Two electrons in BH⁴⁺, with neighbouring nuclei 0.4 bohr apart

Nuclei of charges 5 and 1 are fixed 0.4 bohr apart. In atomic units and in the continuum, an electron has h = −∇²/2 − Σ Zₖ/rₖ. Bound the lowest level E of H = h₁ + h₂ + 1/r₁₂.

Final and intermediate bounds are rounded outwards (lower ones down, upper ones up). Gaps come from the printed bounds.

1. The united atom. Sharing the kinetic energy and the repulsion as 5/6, 1/6 makes H an average of ions of charge 6. Their bare ground state has ⟨r₁₂⟩ = 35/96, so Bazley's projection gives E ≥ −36 + min(96/35, 27/2) = −1164/35 ≥ −33.26.

2. The two lowest levels e₁ and e₂ of h. With K = (κ² − ∇²)/2, each 1/rₖ is K/κ on e^(−κrₖ) and at most K/(2κ) on its K-orthogonal complement (Coulomb Sturmians). In K's inner product their normalized overlap is S = (1 + κd)e^(−κd) at distance d. So h's nth level is at least −κ²/2 if Σ Zₖ + λₙ ≤ 2κ, where λₙ is the nth largest eigenvalue of SₖₗZₗ.
At κ = 5.58, S is at most 0.3469 (d = 0.4), and λ₁ is at most the largest row sum with the weights 1, 0.42:
nucleus 1: 5 + 0.42·0.3469 ≤ 5.146
nucleus 2: 1 + (5·0.3469)/0.42 ≤ 5.130
As 6 + 5.146 ≤ 2·5.58, e₁ ≥ −5.58²/2 ≥ −15.57.
At κ = 3.50, S, rounded up by less than 0.001, is 0.592, and by interlacing λ₂ is at most the largest absolute row sum after removing nucleus 1:
nucleus 2: 1
As 6 + 1 ≤ 2·3.50, e₂ ≥ −6.13. Without repulsion, E ≥ −2·15.57 = −31.14.

3. Projecting on the unknown orbital. With Δ = e₂ − e₁, the dipole sum rule limits each coordinate's variance in h's ground state to 1/(2Δ), so ⟨r₁₂⟩ ≤ √(3/Δ) for two electrons in it. Bazley's bound 2e₁ + min(√(Δ/3), Δ) rises with both levels, so their lower bounds may stand in.
E ≥ −2·15.57 + min(√(9.44/3), 9.44) ≥ −29.37.

4. A trial state. Put both electrons in e^(−s) at nucleus 1, with s = 4.8r. Its kinetic energy is (1/2)·4.8², its self-repulsion is (5/8)·4.8, and its potential is 4.8·v(s), with v = 1/s − (1/s + 1)e^(−2s).
Charge 5 at the centre: v = 1.
Charge 1 at distance 0.4: s = 1.92 and v ≥ 0.48814.
So E ≤ 4.8² − 9.6·(5 + 0.48814) + (5/8)·4.8 ≤ −26.64.

Result: −29.37 ≤ E ≤ −26.64. Relative to the trial state's total binding, 26.64, the gaps are 24.8% (united atom), 16.9% (no repulsion) and 10.2% (sum rule). A Gaussian basis gives e₁ ≈ −14.94 and e₂ ≈ −4.82 (uncertified), with which step 3 would give −28.04. Every triplet lies above −15.57 − 6.13 = −21.7, so at least 4.94 above E.

Second case. Nuclei of charges 5 and 1 are fixed 0.6 bohr apart.

1. The united atom. As in the last case.

2. The two lowest levels e₁ and e₂ of h.
At κ = 5.55, S is at most 0.1550 (d = 0.6), and λ₁ is at most the largest row sum with the weights 1, 0.19:
nucleus 1: 5 + 0.19·0.1550 ≤ 5.030
nucleus 2: 1 + (5·0.1550)/0.19 ≤ 5.079
As 6 + 5.079 ≤ 2·5.55, e₁ ≥ −5.55²/2 ≥ −15.41.
At κ = 3.50, S, rounded up by less than 0.001, is 0.380, and by interlacing λ₂ is at most the largest absolute row sum after removing nucleus 1:
nucleus 2: 1
As 6 + 1 ≤ 2·3.50, e₂ ≥ −6.13. Without repulsion, E ≥ −2·15.41 = −30.82.

3. Projecting on the unknown orbital.
E ≥ −2·15.41 + min(√(9.28/3), 9.28) ≥ −29.07.

4. A trial state. Put both electrons in e^(−s) at nucleus 1, with s = 4.7r. Its kinetic energy is (1/2)·4.7², its self-repulsion is (5/8)·4.7, and its potential is 4.7·v(s), with v = 1/s − (1/s + 1)e^(−2s).
Charge 5 at the centre: v = 1.
Charge 1 at distance 0.6: s = 2.82 and v ≥ 0.34979.
So E ≤ 4.7² − 9.4·(5 + 0.34979) + (5/8)·4.7 ≤ −25.26.

Result: −29.07 ≤ E ≤ −25.26. Relative to the trial state's total binding, 25.26, the gaps are 31.7% (united atom), 22.0% (no repulsion) and 15.1% (sum rule). A Gaussian basis gives e₁ ≈ −14.18 and e₂ ≈ −4.90 (uncertified), with which step 3 would give −26.60. Every triplet lies above −15.41 − 6.13 = −21.54, so at least 3.72 above E.

Third case. Nuclei of charges 5 and 1 are fixed 0.8 bohr apart.

1. The united atom. As in the last case.

2. The two lowest levels e₁ and e₂ of h.
At κ = 5.51, S is at most 0.0659 (d = 0.8), and λ₁ is at most the largest row sum with the weights 1, 0.082:
nucleus 1: 5 + 0.082·0.0659 ≤ 5.006
nucleus 2: 1 + (5·0.0659)/0.082 ≤ 5.019
As 6 + 5.019 ≤ 2·5.51, e₁ ≥ −5.51²/2 ≥ −15.19.
At κ = 3.50, S, rounded up by less than 0.001, is 0.232, and by interlacing λ₂ is at most the largest absolute row sum after removing nucleus 1:
nucleus 2: 1
As 6 + 1 ≤ 2·3.50, e₂ ≥ −6.13. Without repulsion, E ≥ −2·15.19 = −30.38.

3. Projecting on the unknown orbital.
E ≥ −2·15.19 + min(√(9.06/3), 9.06) ≥ −28.65.

4. A trial state. Put both electrons in e^(−s) at nucleus 1, with s = 4.7r. Its kinetic energy is (1/2)·4.7², its self-repulsion is (5/8)·4.7, and its potential is 4.7·v(s), with v = 1/s − (1/s + 1)e^(−2s).
Charge 5 at the centre: v = 1.
Charge 1 at distance 0.8: s = 3.76 and v ≥ 0.26527.
So E ≤ 4.7² − 9.4·(5 + 0.26527) + (5/8)·4.7 ≤ −24.46.

Result: −28.65 ≤ E ≤ −24.46. Relative to the trial state's total binding, 24.46, the gaps are 36.0% (united atom), 24.2% (no repulsion) and 17.1% (sum rule). A Gaussian basis gives e₁ ≈ −13.76 and e₂ ≈ −4.81 (uncertified), with which step 3 would give −25.79. Every triplet lies above −15.19 − 6.13 = −21.32, so at least 3.14 above E.